Free energy of a spin-1/2 Heisenberg cluster on a 3×4 square grid

Quantum spins a, b, c, d, e, f, g, h, i, j, k, l of size 1/2 have H = ΣJ S·S′ = a·b + a·e + b·c + b·f + c·d + c·g + d·h + e·f + e·i + f·g + f·j + g·h + g·k + h·l + i·j + j·k + k·l. With ħ and Boltzmann's constant 1, bound F = −T ln Z at T = 1.

Bounds are rounded outwards (lower ones down, upper ones up), and the gaps between them come from the printed numbers.

There are 2¹² = 4096 states. With X = S(S + 1) = 3/4, the means mₙ of Hⁿ over them are m₁ = 0, m₂ = ΣJ²XX′/3 = (17×(3/4)²)/3 = 51/16 and, with no triangles, m₃ = −ΣJ³XX′/6 = −(17×(3/4)²)/6 = −51/32. Exact integer traces give the next ones as 7317/256, −11175/256, 1719831/4096, −9651201/8192.

Adding angular momenta, b·(a + c + f) ≥ −5/4, e·(a + f + i) ≥ −5/4, d·(c + h) ≥ −1, g·(c + f + h + k) ≥ −3/2, j·(f + i + k) ≥ −5/4 and l·(h + k) ≥ −1, so H ≥ −29/4. Parallel spins give the ceiling 17/4.

Z/4096 is the mean over the spectrum of φ(x) = exp(−x), whose derivatives alternate in sign. A Gauss, Radau or Lobatto rule replaces the spectrum by a few weighted nodes with the same first K moments. It fixes none, one or both of those two ends as nodes, and the others are the roots of an orthogonal polynomial. By Hermite's remainder it overestimates Z if it has a node at −29/4, and otherwise underestimates it.
K = 2: Radau gives (51/892) φ(−29/4) + (841/892) φ(51/116) ≈ 80.51 + 0.61, so F ≥ −12.714.
   Radau gives (17/20) φ(−3/4) + (3/20) φ(17/4) ≈ 1.799 + 0.002, so F ≤ −8.906.
K = 3: Lobatto gives (102/4163) φ(−29/4) + 0.8744 φ(−15/52) + (549/5428) φ(17/4) ≈ 34.50 + 1.17 + 0.001, so F ≥ −11.893.
   Gauss, from the roots of 16x² + 8x − 51, gives 0.4307 φ((−1 − 2√13)/4) + 0.56934 φ((−1 + 2√13)/4) ≈ 3.355 + 0.121, so F ≤ −9.563.
K = 4: Radau, from the roots of 49776x² − 18728x − 139485, gives 0.007340 φ(−29/4) + 0.5360 φ(−1.496) + 0.4567 φ(1.873) ≈ 10.34 + 2.39 + 0.07, so F ≥ −10.868.
   Radau, from the roots of 272x² + 512x − 585, gives 0.27285 φ(−2.6837) + 0.6838 φ(0.8014) + (47/1084) φ(17/4) ≈ 3.994 + 0.307 + 0.001, so F ≤ −9.776.
K = 5: Lobatto, from the roots of 68000x² + 65756x − 164205, gives 0.00361941 φ(−29/4) + 0.37190 φ(−2.1109) + 0.5933 φ(1.144) + 0.03121 φ(17/4) ≈ 5.097 + 3.070 + 0.189 + 0.0004, so F ≥ −10.441.
   Gauss, from the roots of x³ + 1.37766x² − 8.27808x − 2.79754, gives 0.125811 φ(−3.50936) + 0.6134 φ(−0.3245) + 0.2608 φ(2.456) ≈ 4.205 + 0.849 + 0.022, so F ≤ −9.942.
K = 6: Radau, from the roots of x³ + 0.0604460x² − 7.78249x + 0.893627, gives 0.0015829 φ(−29/4) + 0.202883 φ(−2.87525) + 0.6008 φ(0.1151) + 0.1947 φ(2.700) ≈ 2.2289 + 3.5971 + 0.5355 + 0.0131, so F ≥ −10.171.
   Radau, from the roots of x³ + 3.3106x² − 4.6396x − 6.9548, gives 0.069949 φ(−4.0334) + 0.5018 φ(−1.001) + 0.41006 φ(1.723) + 0.018237 φ(17/4) ≈ 3.949 + 1.365 + 0.073 + 0.0003, so F ≤ −10.001.

Twenty traces took 37 s. Gaps are relative to −T ln 4096 − F, which is 1.73 at the last row's midpoint, and some odd K are skipped.
K | F ≥ | F ≤ | gap
6 | −10.171 | −10.001 | 9.8%
7 | −10.091 | −10.033 | 3.4%
8 | −10.062 | −10.044 | 1.0%
9 | −10.0532 | −10.0485 | 0.27%
10 | −10.0510 | −10.0497 | 0.075%
12 | −10.050258 | −10.050198 | 0.0035%
14 | −10.0502209 | −10.0502186 | 0.00013%
15 | −10.05021958 | −10.05021921 | 2.1×10⁻⁵%
For the lower bound at K = 6, the bond-by-bond floor −51/4 gives −11.230, and the floor −6.70 from a certified diagonalization gives −10.135.

The susceptibility has χT = tr M²e^(−H/T)/Z, with M = ΣSᶻ. The same rules bound that trace, on the spectrum weighted by M², and it is divided by the opposite bound on Z. The mean of M² over all states is ΣX/3 = 3, that of M²H is (2/9)ΣJXX′ = 17/8, and higher powers of H give 85/8, 1961/128, 23429/256, 303977/2048. With K = 12:
T | F ≥ | F ≤ | χT ≥ | χT ≤
4 | −33.685 | −33.684 | 2.502 | 2.503
2 | −17.486 | −17.485 | 2.072 | 2.073
1 | −10.051 | −10.050 | 1.404 | 1.406
1/2 | −7.38 | −7.35 | 0.63 | 0.71
1/4 | −7.04 | −6.66 | 0.04 | 2.08